Pairing of 37 active spin-½ atoms in shells of a 2:1 oblate trap: quasi-spin bounds

The model keeps six levels at ε = 0, 1, 2, 3, 4, 5 (in model units), with room for 1, 2, 4, 6, 9, 12 time-reversed pairs. Of the 37 spin-½ atoms, one in level 2 stays unpaired (seniority 1), and its fixed energy 1 is left out. With p_j pairs in level j, and S₊ = Σ S_j₊ creating a pair in any state,
H = 2 p₂ + 4 p₃ + 6 p₄ + 8 p₅ + 10 p₆ − G S₊S₋, G = 0.08.
Bound the lowest energy E in this sector.

Bounds are rounded outwards (lower ones down, upper ones up), and the terms that go into them to the safe side. Gaps come from the printed numbers, unless stated otherwise.

Blocking leaves Ω = 1, 1, 4, 6, 9, 12 places for 18 pairs. The levels are quasi-spins 1/2, 1/2, 2, 3, 9/2, 6, with S_j₊S_j₋ = p_j(Ω_j − p_j + 1). The Fermi sea p = (1, 1, 4, 6, 6, 0) gives E ≤ 102 − 0.08·(1·1 + 1·1 + 4·1 + 6·1 + 6·4) = 99.12. The total quasi-spin is ≤ 33/2, so its Casimir gives S₊S₋ ≤ 18·16 = 288 and E ≥ 102 − 0.08·288 = 78.96. The state φ that attains 288 fills each level to 6/11, and has energy (6/11)·246 − 23.04 ≤ 111.15.

Schur complement. The state φ draws 18 of 33 places without replacement, so its energy variance is (18·15/32)·[2060/33 − (246/33)²] ≤ 57.831. Orthogonal to φ the quasi-spin is ≤ 31/2, so S₊S₋ ≤ 17·15 and H ≥ 102 − 0.08·255 = 81.6. With φ's energy rounded down, the lower root of (111.141 − E)(81.6 − E) = 57.831 gives E ≥ 79.75.

Pair vibrations (RPA). Close the lowest five levels, with 21 pairs and energy 126. Let b = S_j₋/√Ω_j above and S_j₊/√Ω_j below. Then b†b is at most the number of excitations and [b, b†] ≤ 1, so Bogoliubov's sum of squares for true bosons, if stable, still bounds H from below. Give the bosons the coupling 0.04, and bound the other 0.04 of G by the Casimir. The modes solve
1/z + 1/(z − 2) + 4/(z − 4) + 6/(z − 6) + 9/(z − 8) + 12/(10 − z) = 1/0.04.
At z = 8.739 the left side is at most 0.115 + 0.149 + 0.845 + 2.191 + 12.179 + 9.517 < 1/0.04, so this chemical potential is stable, and the roots below that are ≤ 0.037, 2.036, 4.144, 6.243 and 8.739. Their shifts from the closed levels give the zero-point energy, and the three missing pairs count at the chemical potential, so E ≥ 126 − 3·8.739 − (0.037 − 0) − (2.036 − 2) − (4.144 − 4) − (6.243 − 6) − (8.739 − 8) − 0.04·288 ≥ 87.06.

Barta. No off-diagonal element of H is positive, so E is at least the least local energy Hψ/ψ of any ψ > 0. With the amplitude Π x_j^p_j on each placement of the 18 pairs, Hψ/ψ = Σ 2ε_j p_j − G[18 + (Σ p_j/x_j)(Σ (Ω_j − p_j) x_j)]. For x = 1, 0.82, 0.65, 0.46, 0.29, 0.13, the five lowest of the 1,236 fillings p and the highest are
(1, 1, 4, 6, 6, 0): 102 − 0.08·(18 + 42.107·2.43) ≥ 92.37
(1, 1, 4, 6, 5, 1): 104 − 0.08·(18 + 46.351·2.59) ≥ 92.95
(1, 1, 4, 0, 0, 12): 138 − 0.08·(18 + 100.682·5.37) ≥ 93.30
(1, 1, 4, 6, 4, 2): 106 − 0.08·(18 + 50.595·2.75) ≥ 93.42
(1, 1, 3, 1, 0, 12): 140 − 0.08·(18 + 101.317·5.56) ≥ 93.49
(0, 0, 0, 6, 9, 3): 138 − 0.08·(18 + 67.155·5.59) ≥ 106.52
So E ≥ 92.37.

Cauchy–Schwarz. Here the hole ordering S₊S₋ = S₋S₊ + 3 does better. With weights w = 0.0092, 0.0119, 0.0681, 0.1751, 0.3442, 0.3915 of sum 1, S₋S₊ ≤ Σ S_j₋S_j₊/w_j, so H ≥ Σ f_j(p_j) − 0.24 with convex f_j:
f₁ = −(0.08/0.0092)(p + 1)(1 − p), increments 8.70
f₂ = 2 p − (0.08/0.0119)(p + 1)(1 − p), increments 8.72
f₃ = 4 p − (0.08/0.0681)(p + 1)(4 − p), increments 1.65, 4.00, 6.35, 8.70
f₄ = 6 p − (0.08/0.1751)(p + 1)(6 − p), increments 4.17, 5.09, 6.00, 6.91, 7.83, 8.74
f₅ = 8 p − (0.08/0.3442)(p + 1)(9 − p), increments 6.37, 6.84, 7.30, 7.77, …, 10.09
f₆ = 10 p − (0.08/0.3915)(p + 1)(12 − p), increments 7.96, 8.37, 8.77, 9.18, …, 12.45
The 18 smallest increments end at 8.70 (next: 8.72) and give p = (1, 0, 4, 5, 6, 2), so E ≥ 0 − 6.723 + 16 + 27.258 + 43.119 + 13.869 − 0.24 ≥ 93.28.

The projected BCS state (S₁₊ + 0.77 S₂₊ + 0.54 S₃₊ + 0.32 S₄₊ + 0.14 S₅₊ + 0.054 S₆₊)¹⁸|blocked⟩/18! has a squared norm of about 4.63×10⁻¹⁶, the t¹⁸ coefficient of (1 + t) (1 + 0.5929 t) (1 + 0.2916 t)⁴ (1 + 0.1024 t)⁶ (1 + 0.0196 t)⁹ (1 + 0.002916 t)¹². It has ⟨p⟩ ≈ 0.987, 0.977, 3.82, 5.28, 5.11, 1.82 and, from unrounded values, Σ 2ε_j⟨p_j⟩ ≤ 108.043 and ⟨S₊S₋⟩ ≥ 160.3571, so E ≤ 108.043 − 0.08·160.3571 ≤ 95.215. Barta's least and greatest local energies Hψ/ψ for a converged ψ > 0 (1,236 components, 40 ms) give 95.187 ≤ E ≤ 95.188, with ⟨p⟩ ≈ 0.987, 0.978, 3.82, 5.31, 5.09, 1.81. That upper bound is a gain of 3.932 on the sea, of which this projected state misses 0.69%.

The column G = 0.08 gives the gap from each lower bound above to 95.188, as a share of that gain. The other two use their own gains, and retuned, unrounded bounds.
method | G = 0.02 | G = 0.08 | G = 0.32 | time
Casimir | 3815% | 413% | 50% | <1 ms
Schur | 4653% | 393% | 35% | <1 ms
bosons | 235% | 207% | 35% | 90 ms
Barta | 381% | 72% | 3.7% | 30 ms
Cauchy–Schwarz | 480% | 49% | 26% | 0.1 s